Energy bounds for the spin-½ transverse-field Ising chain with period-doubling bonds

An infinite chain has spins Sₙ of length ½ (ħ = 1). A bond of type A adds −0.75 SˣₙSˣₙ₊₁ to H, and one of type B adds −SˣₙSˣₙ₊₁. Each site adds −0.5 Sᶻₙ. The letters are those of the infinite word that A → AB, B → AA generates. Bound the ground-state energy per site, e.

Bounds are rounded outwards (lower ones down, upper ones up). Gaps come from the printed bounds.

The word begins ABAAABABABAAABAAABAAABAB. The letter counts transform by [[1, 2], [1, 0]], with leading eigenvalue 2, so A and B have frequencies 2/3 and 1/3. Counting longer words in the substituted ones gives theirs likewise. Share each term equally among the windows of three spins that hold it. H is the sum of the windows' operators, so e is at least the mean of their lowest levels.

bonds | frequency | operator | lowest level
AA | 1/3 | −0.375 Sˣ₁Sˣ₂ − 0.375 Sˣ₂Sˣ₃ − (1/6) Sᶻ₁ − (1/6) Sᶻ₂ − (1/6) Sᶻ₃ | −0.3018
AB | 1/3 | −0.375 Sˣ₁Sˣ₂ − 0.5 Sˣ₂Sˣ₃ − (1/6) Sᶻ₁ − (1/6) Sᶻ₂ − (1/6) Sᶻ₃ | −0.3203
BA | 1/3 | −0.5 Sˣ₁Sˣ₂ − 0.375 Sˣ₂Sˣ₃ − (1/6) Sᶻ₁ − (1/6) Sᶻ₂ − (1/6) Sᶻ₃ | −0.3203

So e ≥ −0.3142.

On four spins equal shares give −0.3092. Shares may depend on the word, if they still add up along the chain. These optimized and rounded ones do better:

bonds | frequency | operator | lowest level
AAA | 1/6 | −0.18 Sˣ₁Sˣ₂ − 0.38 Sˣ₂Sˣ₃ − 0.19 Sˣ₃Sˣ₄ − 0.02 Sᶻ₁ − 0.24 Sᶻ₂ − 0.22 Sᶻ₃ − 0.02 Sᶻ₄ | −0.2912
AAB | 1/6 | −0.18 Sˣ₁Sˣ₂ − 0.38 Sˣ₂Sˣ₃ − 0.28 Sˣ₃Sˣ₄ − 0.02 Sᶻ₁ − 0.24 Sᶻ₂ − 0.24 Sᶻ₃ − 0.04 Sᶻ₄ | −0.3186
ABA | 1/3 | −0.18 Sˣ₁Sˣ₂ − 0.44 Sˣ₂Sˣ₃ − 0.17 Sˣ₃Sˣ₄ − 0.02 Sᶻ₁ − 0.2 Sᶻ₂ − 0.2 Sᶻ₃ − 0.02 Sᶻ₄ | −0.2737
BAA | 1/6 | −0.28 Sˣ₁Sˣ₂ − 0.4 Sˣ₂Sˣ₃ − 0.19 Sˣ₃Sˣ₄ − 0.04 Sᶻ₁ − 0.24 Sᶻ₂ − 0.22 Sᶻ₃ − 0.02 Sᶻ₄ | −0.3145
BAB | 1/6 | −0.28 Sˣ₁Sˣ₂ − 0.4 Sˣ₂Sˣ₃ − 0.28 Sˣ₃Sˣ₄ − 0.04 Sᶻ₁ − 0.24 Sᶻ₂ − 0.24 Sᶻ₃ − 0.04 Sᶻ₄ | −0.3420

So e ≥ −0.3023.

From above, cut the chain into blocks in symmetrized ground states, so that cut bonds average to zero. For example, open blocks have ground energies −0.534 for A, −0.559 for B, −1.106 for AAA, −1.133 for AAB, −1.134 for ABA and −1.160 for BAB. Optimized cuts give e ≤ −0.275 for blocks of up to 2 spins, −0.285 for 4, −0.2890 for 6, −0.2911 for 8, −0.2919 for 10, −0.2926 for 12 and −0.2932 for 14. With up to six, the main blocks are BAAAB (33% of the spins), BABAB (17%) and AABAA (17%). After 10 substitutions A and B become blocks of 1024 and 1024 spins that tile the chain with the frequencies of A and B. On them, matrix-product states of bond dimension 16 have energies of at most −303.40 and −303.40, so the mean energy over the mean length gives e ≤ −0.2962.

In the optimized lower bounds below, each window may pass to the next any operator on their common spins, which can beat the shares printed above. A gap is the distance to −0.2962, as a fraction of |e| ≈ 0.2962.

spins | words | equal shares | gap | optimized | gap | time
3 | 3 | −0.3142 | 6.1% | −0.308 | 4.0% | 0.1 s
4 | 5 | −0.3092 | 4.4% | −0.3021 | 2.0% | 0.2 s
5 | 6 | −0.307 | 3.6% | −0.2995 | 1.1% | 0.4 s
6 | 8 | −0.3047 | 2.9% | −0.2984 | 0.74% | 2 s

Hence −0.2984 ≤ e ≤ −0.2962. The lower bound comes from the optimized windows of six spins in this table, by a separate certificate that is not printed.